Exactly solvable pieces for the SU(3) Heisenberg model on the J₁–J₂ square lattice, J = (1, 1)

SU(3) spins, each with three colours, sit on the infinite J₁–J₂ square lattice. Its 2D cell has one site (A), and A(1,0) is A shifted by (1,0) cells. Each cell's four bonds form two symmetry classes:
class 1, J₁ = 1: A–A(1,0), A–A(0,1) (first neighbours, making a connected net)
class 2, J₂ = 1: A–A(1,1), A–A(1,−1) (second neighbours, making separate nets)
H = Σ J Pᵢⱼ counts each bond once, and Pᵢⱼ swaps two sites' colours. Bound the ground-state energy per site, e.

Decimal bounds are rounded outwards (lower ones down, upper ones up). Gaps and percentages come from the printed numbers.

Let pₖ be the mean of ⟨P⟩ over class k. The classes have 2 and 2 bonds per site, so e = 2p₁ + 2p₂. An operator inequality on a small piece, averaged over its symmetry copies, constrains p₁ and p₂ in any state. Minimizing e under such constraints gives a lower bound. A piece's sites are numbered as listed. The sum C of all swaps within a set equals Σ (column − row) over the boxes of its Young diagram, which has at most three rows, and subsets' diagrams combine by the Littlewood–Richardson rule. Diagrams are given by row lengths, in the order of the C terms.

Single bonds allow −1 ≤ p₁, p₂ ≤ 1, so e ≥ −4, with the optimum p = (−1, −1).

Stars.
(a) On the eight-arm star {A, A(1,0), A(−1,0), A(0,1), A(0,−1), A(1,1), A(1,−1), A(−1,1), A(−1,−1)}, P₁₂+P₁₃+P₁₄+P₁₅+P₁₆+P₁₇+P₁₈+P₁₉ = C(1…9) − C(2…9) has minimum −2, at [4,4,1] [4,4] (C = 6, 8), [5,3,1] [5,3] (C = 8, 10), [6,2,1] [6,2] (C = 12, 14) and others, and next −1. Its bonds 1–2, 1–3, 1–4, 1–5 (class 1) and 1–6, 1–7, 1–8, 1–9 (class 2) give 4p₁ + 4p₂ ≥ −2, which the last optimum's −8 violates.
By (a), e = (1/2)(4p₁ + 4p₂) ≥ −1, now at p = (0, −1/2).

Simplices.
(b) On the tetrahedron {A, A(1,0), A(0,−1), A(1,−1)}, P₁₂+P₁₃+P₁₄+P₂₃+P₂₄+P₃₄ = C(1…4) has minimum −2, at [2,1,1], and next 0, at [2,2]. Its bonds 1–2, 1–3, 2–4, 3–4 (class 1) and 1–4, 2–3 (class 2) give 4p₁ + 2p₂ ≥ −2, which the last optimum's −1 satisfies.
They gain nothing, as p = (0, −1/2) still satisfies the one inequality kept for these pieces.

Complete multipartite pieces.
(c) On the square {A, A(2,0), A(1,1), A(1,−1)} (opposite corners first), P₁₃+P₁₄+P₂₃+P₂₄ = C(1…4) − C(3,4) − C(1,2) has minimum −2, at [2,1,1] [2] [1,1] (C = −2, 1, −1) and [2,2] [2] [2] (C = 0, 1, 1), up to swapping like groups of sites, and next 0, for example at [2,1,1] [1,1] [1,1] (C = −2, −1, −1). Its four bonds of class 2 give 4p₂ ≥ −2, which the last optimum's −2 just meets.
They gain nothing, as p = (0, −1/2) still satisfies all 5 inequalities kept for these pieces. The others aren't listed here.

Pieces with weighted inner bonds gain nothing, as p = (0, −1/2) still satisfies all 50 inequalities kept for these pieces, which aren't listed here.

Trial states give upper bounds.
A group of n sites, antisymmetrized in n colours, has P = −1 inside. Between groups of n and m sites with s colours in common, ⟨P⟩ = s/(nm).
Colour {A, A(0,−1)} with 1,2, {A(0,1), A(0,2)} with 1,3 and {A(0,3), A(0,4)} with 2,3, and repeat by (2,0) and (1,−3). Then p₁ = (3 × (−1) + 9 × 1/4)/12 = −1/16 and p₂ = 1/4, so e ≤ 3/8 = 0.375.
Colour {A, A(1,0), A(0,1)} with 1,2,3, and repeat by (1,1) and (1,−2). Then p₁ = (2 × (−1) + 4 × 1/3)/6 = −1/9 and p₂ = (−1 + 5 × 1/3)/6 = 1/9, so e ≤ 0.
Random colours have e = 4/3, and the second state gains 4/3 on that.

Each row keeps the pieces above it, except in the last column. Gaps run from the exact fractions above to the 0 of the second state, relative to that gain.
pieces added | inequalities kept for these pieces (the strongest for each left side) | e ≥ | gap | e ≥ from these and single bonds
single bonds | 4 | −4.0000 | 300% | −4.0000
stars | 7 | −1.0000 | 75% | −1.0000
simplices | 1 | −1.0000 | 75% | −2.0000
complete multipartite pieces | 5 | −1.0000 | 75% | −1.4000
pieces with weighted inner bonds | 50 | −1.0000 | 75% | −1.5385
The last column also rests on:
  5p₁ + 4p₂ ≥ −3, from equal weights on the complete multipartite graph of 1 + 1 + 4 sites {A, A(1,0), A(0,1), A(0,−1), A(1,1), A(1,−1)}
  3p₁ + 5p₂ ≥ −4, from weights 2 (3–4, 3–5) and 1 (1–2, 1–3, 1–4, 1–5) on the 5-site piece {A, A(1,1), A(0,1), A(1,0), A(−1,0)}
  10p₁ + 8p₂ ≥ −6, from weights 3 (1–2, 1–3, 1–4, 1–5) and 2 (3–4, 3–5, 4–5) on the 5-site piece {A, A(−1,−1), A(1,0), A(0,1), A(1,1)}
  for simplices, e = p₂ + (1/2)(4p₁ + 2p₂) ≥ −1 − 1 = −2
  for complete multipartite pieces, e = (1/10)(4p₂) + (2/5)(5p₁ + 4p₂) ≥ −1/5 − 6/5 = −7/5
  for pieces with weighted inner bonds, e = (2/13)(3p₁ + 5p₂) + (2/13)(10p₁ + 8p₂) ≥ −8/13 − 12/13 = −20/13
Of the inequalities kept in all rows together, 57 aren't printed above, as no bound in the table needs them.

So −1.0000 ≤ e ≤ 0.0000. With e ≤ 0, single bonds and the lettered inequalities force p₁ ≤ 0.500; p₂ ≥ −0.500.

Varying J₂ alone also uses:
  4p₁ ≥ −2, from equal weights on the four-arm star {A, A(1,0), A(−1,0), A(0,1), A(0,−1)}
The bound is then a broken line:
J₂ | optimal p | e ≥
0 to 1 | (−1/2, 0) | −1
1 to 2 | (0, −1/2) | −J₂